Bosons with three-body repulsion on the body-centred cubic lattice at filling 2

Each site of the infinite body-centred cubic lattice holds any number of bosons, n = b†b. A site has 8 neighbours.
H = −Σ_⟨ij⟩ K_ij + Σ u_i, with K_ij = b_i†b_j + h.c. and u = (20/3)n(n − 1)(n − 2).
Bound e, the lowest energy per site at mean density ⟨n⟩ = 2.

Bounds and percentage ranges are rounded outwards (lower ends down, upper ends up), and the tail's coefficients down. Gaps and other percentages come from the printed numbers.

Anderson's bound writes H as a sum of overlapping cluster Hamiltonians h, each at least its lowest level. A chemical potential handles the density: replacing u by v = u − 5n shifts e by −10. Each h conserves N = Σ n, so small N can be diagonalized (levels at or near the minimum are rounded down, to certified floors). For the tail of large N, h is bounded by a sum of one-site floors, since ±K_ij ≤ n_i + n_j.
A bond has h = −K₁₂ + (1/8)(v₁ + v₂). On |2, 2⟩, |3, 1⟩, |4, 0⟩ (symmetrized) it is [−5/2, −2√3, 0; −2√3, 5/2, −2; 0, −2, 35/2]. For N = 0…4 the lowest levels are 0, −1.625, −3.25, −4.28, −4.3107. For whole n the floor is (5/6)n³ − 2.5n² + (1/24)n ≥ 3n − 9.25 on each end, so h ≥ 3N − 18.5, which is at least −3.5 from N = 5 on. So e ≥ 10 + 4 × (−4.3107) ≥ −7.243.

For the star of bonds around a site, let h be 0.57u − 9.67n at the centre, plus the mean of 0.43u − 5.47n − 4K over its 8 neighbours. For N = 0…20 the lowest levels are 0, −9.887, −19.775, −21.233, −22.616, −23.93, −25.178, −26.363, −27.487, −28.549, −29.547, −30.478, −31.336, −32.111, −32.792, −33.359, −33.785, −34.0298, −34.0289, −33.689, −33.015, and none is below −32.036 from there to N = 26. For whole n the floor is 3.8n³ − 11.4n² − 6.07n ≥ 5n − 37.34 on the centre and (43/120)n³ − 1.075n² − 0.46709n ≥ 5n − 16.402 on each of 8 tips, so h ≥ 5N − 168.556, which is at least −33.556 from N = 27 on. The stars add up to H with u replaced by u − 15.14n, so e ≥ 30.28 − 34.0298 ≥ −3.750.

Trial states bound e from above. The best Gutzwiller product of one-site states that was found has probabilities P(0), P(1), … ≈ 0.005, 0.137, 0.713, 0.143, 0.002, <0.001, … with |⟨b⟩| = 1.06. From its unrounded amplitudes, on-site energy 6.0512 and hopping −8.9191 give e ≤ −2.867. Products of clusters of 2 sites, holding 1/8 of the bonds, give −2.899. Those of 4 sites, holding 1/4 of the bonds, give −2.931.

In the table, a cluster's bonds first have equal weights within a class, each with its share of its ends. Then each u, n and bond gets its own weight. The chemical potential is optimized for every entry. Sectors up to the listed N are certified one by one, on symmetric states, which hold the lowest level by Perron–Frobenius. Gaps from the reweighted bounds to −2.931 are relative to T = 8.94, the size of the hopping energy in the cluster product.
clusters | sites | N ≤ | states in the largest sector | e ≥ (equal) | e ≥ (reweighted) | gap | seconds
bonds | 2 | 24 | 13 | −7.243 | −7.243 | 48% | 0.08
4-rings | 4, 4 | 12 | 72 | −5.157 | −5.157 | 25% | 0.1
stars | 9 | 31 | 18083 | −3.789 | −3.749 | 9.1% | 22

Once averaged over the lattice's symmetries, a state has the same ⟨n⟩, ⟨u⟩ and ⟨K⟩ throughout each class, and reweighting exploits that. The optimum of the equally weighted stars has these uncertified averages:
part | averages | its best share of the class's u or K
α: 1 site of degree 8 | ⟨n⟩ = 2.00, ⟨u⟩ = 5.97 | 0.57
β: 8 sites of degree 1 | ⟨n⟩ = 2.00, ⟨u⟩ = 4.88 | 0.43
8 bonds α–β | ⟨K⟩ = 2.30 | 1.00
After reweighting, ⟨u⟩ = 5.52 on sites and ⟨K⟩ = 2.32 on bonds. Leaving the weights of n or of u unoptimized gives −3.761 or −3.789. With all weights free, also making equivalent sites agree on every P(n) up to n = 5 gives −3.748. At the reweighted optimum (−3.749) the 9-site cluster has N = 18, and P(n) ≈ 0.004, 0.127, 0.736, 0.131, 0.002, <0.001, … on a site of degree 8, against 0.005, 0.137, 0.715, 0.141, 0.002, <0.001, … in the cluster product. Thus −3.748 ≤ e ≤ −2.931, and the Gutzwiller bound is too high by 0.71% to 9.9% of T.

With the hopping scaled by s, using reweighted 4-rings:
s | e ≥ | Gutzwiller e ≤ | its largest |⟨b⟩|
1/4 | −0.305 | 0.000 | 0
1/2 | −1.264 | 0.000 | 0
3/4 | −2.916 | −0.919 | 0.89
5/4 | −7.810 | −5.282 | 1.13
3/2 | −10.727 | −7.967 | 1.18
2 | −17.039 | −13.830 | 1.24
As e is concave in s, the true hopping energy at s = 1 is at least (−17.039 + 2.931)/1 = −14.108 and at most (−2.931 + 0.305)/0.75 < −3.501.